Three different atoms in a one-dimensional trap

Atoms A, B and C of masses 6, 1 and 1 move on a continuous line, each in a harmonic trap with ħ = ω = 1. Pairs repel by gδ(x − x′), with g(AB) = 3, g(AC) = 2 and g(BC) = 2. E is the second level of even parity of the internal motion, without the centre of mass's ½.

Bounds are rounded outwards (lower ones down, upper ones up). Gaps come from the printed numbers.

In mass-scaled coordinates this is a plane oscillator, where a pair of reduced mass μ makes a δ line of strength γ = g√μ: 3√(6/7) = 2.7775 for AB, 2√(6/7) = 1.8516 for AC and 2√(1/2) = 1.4142 for BC. Each ordering fills a wedge of angle φ, with cos²φ = (6/7) × (6/7)/6² = 1/49 (81.79°) for BAC, cos²φ = (6/7) × (1/2)/1² = 3/7 (49.11°) for ABC and cos²φ = (6/7) × (1/2)/1² = 3/7 (49.11°) for ACB. Free levels are 1, 3, 3, 3, 5, 5, 5, 5, …, and hard cores on all three pairs give 1 + 180°/49.11° in ABC, so 3 ≤ E ≤ 4.666.

In the free states with (2, 0), (1, 1) and (0, 2) quanta along and across AB, √π V = 2.7775 × [[1, 0, 0], [0, 0, 0], [0, 0, 1/2]] + 1.8516 × [[0.4802, −0.0939, 0.0300], [−0.0939, 0.0600, 0.1938], [0.0300, 0.1938, 0.9598]] + 1.4142 × [[17/49, −0.1000, 18/49], [−0.1000, 36/49, −0.2499], [18/49, −0.2499, 41/98]] ≈ [[4.157, −0.315, 0.575], [−0.315, 1.150, 0.005], [0.575, 0.005, 3.758]], with eigenvalues 1.116, 3.364 and 4.585, so first order estimates 3 + 1.116/√π = 3.630.

Weinstein weakens each line by letting it act on only n Hermite modes. With G their free resolvent, each negative eigenvalue of 1/γ + G(ε) is a level lifted above ε. Take ε = 3.12 and the mode exp(−x²/2), which leaves 2.62 for the motion across. On one line G = Γ(−1.06)/2Γ(−0.56) = −2.2708. Between lines √π G = Σⱼ C(2j, j) 4⁻ʲ cos²ʲφ/(2j + 1 − ε):
AB and AC: −1/2.12 − (1/98)/0.12 + (3/19208)/1.88 + 2.66×10⁻⁶/3.88 + 4.74×10⁻⁸/5.88 + …, so the whole series gives G = −0.3141
AB and BC: −1/2.12 − (3/14)/0.12 + (27/392)/1.88 + (135/5488)/3.88 + 0.00922/5.88 + …, so G = −1.2481
AC and BC: −1/2.12 − (3/14)/0.12 + (27/392)/1.88 + (135/5488)/3.88 + 0.00922/5.88 + …, so G = −1.2481.
On AB, AC and BC, 1/γ + G = [[0.3600 − 2.2708, −0.3141, −1.2481], [−0.3141, 0.5401 − 2.2708, −1.2481], [−1.2481, −1.2481, 0.7071 − 2.2708]], with eigenvalues −3.64, −1.51 and −0.059. Of four free levels under 3.12, one can stay, so E ≥ 3.12. At 3.17, [[−1.209, −0.294, −0.945], [−0.294, −1.029, −0.945], [−0.945, −0.945, −0.862]] lifts two of four, too few.

Rayleigh–Ritz with polynomials in each wedge's polar coordinates gives upper bounds. Gaps are relative to the shift from 3, about 0.458.
n | trial functions | lower | upper | gap | time
1 | 7 | 3.12 | 4.23 | 242% | 0.13 s
2 | 19 | 3.455 | 3.479 | 5.2% | 0.14 s
4 | 61 | 3.45711 | 3.45754 | 0.094% | 0.17 s
8 | 127 | 3.45739 | 3.45752 | 0.028% | 0.26 s
16 | 271 | 3.457475 | 3.457512 | 0.0081% | 0.53 s
32 | 433 | 3.457499 | 3.457512 | 0.0028% | 1.2 s
So 3.457499 ≤ E ≤ 3.457512. Eight modes give 3.400 without AB (whose trial ⟨V⟩ is 0.013), 3.408 without AC (whose trial ⟨V⟩ is 0.022) and 3.033 without BC (whose trial ⟨V⟩ is 0.357).

The same methods enclose the other low levels of this symmetry.
level | free | bounds (lower at n = 8) | all cores hard
lowest | 1 | [2.5618, 2.5632] | 1 + 180°/81.79° ≈ 3.201 in BAC
third | 3 | [4.035148, 4.035154] | 1 + 180°/49.11° ≈ 4.665 in ACB
fourth | 3 | [4.4247, 4.4289] | 3 + 180°/81.79° ≈ 5.201 in BAC
fifth | 5 | [5.099404, 5.099405] | 1 + 360°/81.79° ≈ 5.402 in BAC
sixth | 5 | [5.40062, 5.40089] | 3 + 180°/49.11° ≈ 6.665 in ABC

Scaling all couplings:
g(AB), g(AC), g(BC) | lower at n = 16 | upper
0.3, 0.2, 0.2 | 3.0593268 | 3.0593269
1.5, 1, 1 | 3.2522315 | 3.2522392
6, 4, 4 | 3.793607 | 3.793658
30, 20, 20 | 4.4399046 | 4.4399057